Lower bounds from spin-reflection positivity for an eight-site piece of the triangular lattice in the attractive Hubbard model

The sites, with one orbital each, lie on a triangular grid:

 1   2   3
   4   5   6
     7   8

The 14 nearest-neighbour bonds are 1–2–3, 4–5–6, 7–8, 1–4, 2–4, 2–5, 3–5, 3–6, 4–7, 5–7, 5–8 and 6–8. The Hamiltonian is H = −Σ tᵢⱼhᵢⱼ + U Σ nᵢ↑nᵢ↓, where hᵢⱼ = Σσ (c†ᵢσ cⱼσ + h.c.) hops along a bond. The hopping tᵢⱼ is −0.3 on 5–6 and 5–8, and −1 on the other bonds, with U = −8.

E(N) is the lowest energy of this finite lattice model with N electrons. We certify E(6) and its even neighbours.

Bounds are rounded outwards (lower ones down, upper ones up), unless marked ≈. Differences and percentages come from the printed numbers, and errors marked < are rounded up.

Every multiplet of 6 electrons has a state with three of each spin. Its amplitudes form a 56×56 matrix W, indexed by the up and down occupations a and b. H acts as L(W) = TW + WT + D∘W, where T is the one-body operator for three spinless fermions, ∘ multiplies entries and D(a, b) = −8a·b. So D is minus a Gram matrix.

Replacing a Hermitian W by |W| can't raise that term and changes no other, so some lowest state has W₀ ⪰ 0 (Lieb). If W ≻ 0 and L(W) ⪰ eW, then E(6) tr(W₀W) = tr(W₀L(W)) ≥ e tr(W₀W). This matrix form of Barta's bound needs only 56×56 factorizations for 3,136 amplitudes. The one-electron levels are −2, −1.618, −1.390, −1, 0.144, 1, 1.443 and 3.422. W = 1 has L(W) = 2T − 24, so the lowest three give e ≈ 2×(−5.008) − 24 = −34.016. The best determinant found gives −25.99230 and a converged Lanczos vector −27.08127. Errors below are measured from the latter, as shares of the correlation energy between the two, 1.08897.

The matrix exp(−βT) is a number-projected BCS state, and multiplying its entries by exp(−gD), a Gutzwiller factor, keeps it positive. With tr W² = 1 and δ = 10⁻⁷ added to the diagonal, the largest e and the Rayleigh quotient bracket E(6) (a dash is below −100):

β | g = 0 | g = 0.05 | g = 0.1 | g = 0.2 | g = 0.3
0.1 | [−30.7, −25.9] | [−31.7, −25.4] | [−32.4, −25.0] | [−33.3, −24.4] | [−33.7, −24.2]
0.2 | [−28.3, −26.73] | [−29.8, −26.33] | [−30.9, −25.7] | [−32.5, −24.9] | [−33.3, −24.4]
0.3 | [−40, −26.70] | [−28.3, −26.76] | [−29.7, −26.31] | [−31.8, −25.2] | [−33.0, −24.6]
0.5 | [−88, −25.6] | [−33.2, −26.81] | [−27.97, −26.83] | [−30.7, −25.7] | [−32.4, −24.8]
1 | [–, −23.0] | [−50, −25.6] | [−31.6, −26.78] | [−29.3, −26.33] | [−31.3, −25.2]
2 | [–, −21.1] | [−62, −24.2] | [−39, −26.0] | [−31.3, −26.43] | [−31.3, −25.4]

The best lower bound here, at β = 0.5 and g = 0.1, errs by 82%, and the best upper bound, at the same point, by 23%. Lanczos vectors grown from W = 1 needn't be positive, so δ is tuned for their lower bounds.

steps | least eigenvalue of W | δ | E(6) ≥ | error | E(6) ≤ | error
4 | 0.02 | 0.03 | −28.21 | 104% | −26.861 | 20%
8 | −10⁻⁴ | 0.03 | −28.03 | 87% | −27.052 | 2.7%
12 | 0.01 | 0.01 | −27.57 | 45% | −27.0769 | 0.40%
16 | 0.009 | 0.003 | −27.22 | 13% | −27.08064 | 0.058%
24 | 0.009 | 3×10⁻⁴ | −27.109 | 2.5% | −27.08124 | 0.0028%
32 | 0.009 | 3×10⁻⁵ | −27.0852 | 0.36% | −27.08127 | <0.0010%

After 95 Lanczos steps, W's eigenvalues begin 0.452, 0.404, 0.287, 0.265 and 0.224. With δ = 10⁻⁷ it proves −27.08129 ≤ E(6) ≤ −27.08127, in 0.05 s. Other sectors go the same way.

N | size of W | free electrons | E(N) ≥ | E(N) ≤ | E(N) − E(N − 2)
2 | 8 | −4.000 | −9.2446 | −9.2445 | –
4 | 28 | −7.236 | −18.2736 | −18.2735 | [−9.0291, −9.0289]
6 | 56 | −10.016 | −27.0813 | −27.0812 | [−8.8078, −8.8076]
8 | 70 | −12.016 | −35.6031 | −35.6030 | [−8.5219, −8.5217]
10 | 56 | −11.728 | −43.5928 | −43.5927 | [−7.9898, −7.9896]

So at N = 6 the next pair costs 0.2857 to 0.2861 more than the last, against 0.780 for free electrons.